Lower bounds from smaller clusters, for a negative biexciton with hole masses 10 and 5 and electron mass 1 in a plane

Five point charges move in a continuous plane, with H = Σ pᵢ²/2mᵢ + Σᵢ<ⱼ qᵢqⱼ/rᵢⱼ and ħ = 1. Particles 1 to 5 have charges +1, +1, −1, −1, −1 and masses 10, 5, 1, 1, 1. E is the bottom of the spectrum, at zero total momentum. No exclusion principle is imposed, as if identical particles were bosons or all had different internal states. Labels such as 13 name groups of particles. Bound E by splitting H.

Bounds are rounded outwards (lower ones down, upper ones up). Gaps, and percentages of them, come from the printed numbers.

If H is split into pieces, E is at least the sum of their ground energies. An attraction −g/r with kinetic energy νk²/2, where the momentum k is conjugate to the separation, has the ground energy −2g²/ν. An isolated pair has ν = 1/mᵢ + 1/mⱼ:
attracting pairs | g | ν | energy alone
13, 14, 15 | 1 | 1.1 | −20/11
23, 24, 25 | 1 | 1.2 | −5/3

Drop the repulsions (12, 34, 35, 45) and divide each particle's kinetic energy equally among its attractions. Rounded down, the pairs get ν₁₃ = ν₁₄ = ν₁₅ = 8/15; ν₂₃ = ν₂₄ = ν₂₅ = 17/30, so E ≥ −2[3 × 1/(8/15) + 3 × 1/(17/30)] ≥ −21.839. Tuning the shares was found to gain under 1%.

At zero total momentum p₁ can be eliminated, and any combination Σcₙpₙ with cⱼ − cᵢ = 1 (and c₁ = 0) is conjugate to the separation of i and j. A semidefinite program picks
k₁₃ = 0.236p₂ + p₃ + 0.13p₄ + 0.13p₅, ν₁₃ = 0.697
k₁₄ = 0.236p₂ + 0.13p₃ + p₄ + 0.13p₅, ν₁₄ = 0.697
k₁₅ = 0.236p₂ + 0.13p₃ + 0.13p₄ + p₅, ν₁₅ = 0.697
k₂₃ = −0.29p₂ + 0.71p₃ − 0.098p₄ − 0.098p₅, ν₂₃ = 0.723
k₂₄ = −0.29p₂ − 0.098p₃ + 0.71p₄ − 0.098p₅, ν₂₄ = 0.723
k₂₅ = −0.29p₂ − 0.098p₃ − 0.098p₄ + 0.71p₅, ν₂₅ = 0.723
To three decimals, Σνk² is 0.299p₂² + 1.099p₃² + 1.099p₄² + 1.099p₅² + 0.199p₂·p₃ + 0.199p₂·p₄ + 0.199p₂·p₅ + 0.199p₃·p₄ + 0.199p₃·p₅ + 0.199p₄·p₅, and twice the kinetic energy is 0.3p₂² + 1.1p₃² + 1.1p₄² + 1.1p₅² + 0.2p₂·p₃ + 0.2p₂·p₄ + 0.2p₂·p₅ + 0.2p₃·p₄ + 0.2p₃·p₅ + 0.2p₄·p₅. Unrounded, the latter minus the former is positive semidefinite. So E ≥ −2[3 × 1/0.697 + 3 × 1/0.723] ≥ −16.908.

A triple can also keep part of a repulsion. Each takes a positive part of the kinetic form, which fixes its three ν (rounded here, with their shares of the isolated values; the rest of each is spent in triples that lack that pair). Its energy is at least inf (hφ)/φ for its Hamiltonian h and any φ > 0 (Barta). Here log φ is a polynomial of 255 terms in compactified distances, and Bernstein expansions verify the infimum. With optimized shares:
134 (and likewise 135, 145): potential −0.39/r₁₃ − 0.39/r₁₄ + 0.49/r₃₄, with ν₁₃ = 0.3019 (27%), ν₁₄ = 0.3019 (27%), ν₃₄ = 0.2164 (11%). Its pair 13 alone would have −1.008, and the triple is above −1.0230.
234 (and likewise 235, 245): potential −0.39/r₂₃ − 0.39/r₂₄ + 0.51/r₃₄, with ν₂₃ = 0.3172 (26%), ν₂₄ = 0.3172 (26%), ν₃₄ = 0.1165 (5.8%). Its pair 23 alone would have −0.9590, and the triple is above −0.9721.
123 (and likewise 124, 125): potential −0.22/r₁₃ − 0.22/r₂₃ + (1/3)/r₁₂, with ν₁₃ = 0.2293 (21%), ν₂₃ = 0.2314 (19%), ν₁₂ = 0.0003 (0.10%). Its pair 13 alone would have −0.4222, and the triple is above −0.4266.
So E ≥ −3 × 1.0230 − 3 × 0.9721 − 3 × 0.4266 ≥ −7.266.

From above, 300 correlated Gaussians give E ≤ −4.482, in ball arithmetic. Relative to that energy:
pieces | E ≥ | gap | seconds
pairs, equal shares | −21.839 | 387% | –
pairs, mixed momenta | −16.908 | 277% | 0.03
triples | −7.266 | 62% | 90
Thus −7.266 ≤ E ≤ −4.482, from the row for triples. Triples close 78% of the gap that pairs leave.

The rest is uncertified. The triples' own trial energies add up to −7.167, so up to about 3.6% of their gap comes from bounding them, and the rest from the splitting. With the repulsions dropped, the best triples would give about −15.8. In the Gaussian state the repulsion is 1.80 (12) and 4.05 (34, 35, 45), or 47% of the pairs' gap of 12.426. Each triple's mean in that state exceeds its bound. The last column is the loss, relative to |E|, of the best splitting without that triple and its copies.
triple | mean | excess, over all copies | loss without it
134 (×3) | −0.6902 | 0.9984 | 47%
234 (×3) | −0.6048 | 1.1019 | 46%
123 (×3) | −0.1990 | 0.6828 | 41%

The relaxations' optimal ⟨1/r⟩, beside the Gaussian state's:
pairs | coupling | pairs' optimum | triples' optimum | Gaussians
12 | +1 | dropped | 1.0 | 1.80
13, 14, 15 | −1 | 5.74 | 2.7 | 2.54
23, 24, 25 | −1 | 5.53 | 2.7 | 2.40
34, 35, 45 | +1 | dropped | 0.29 | 1.35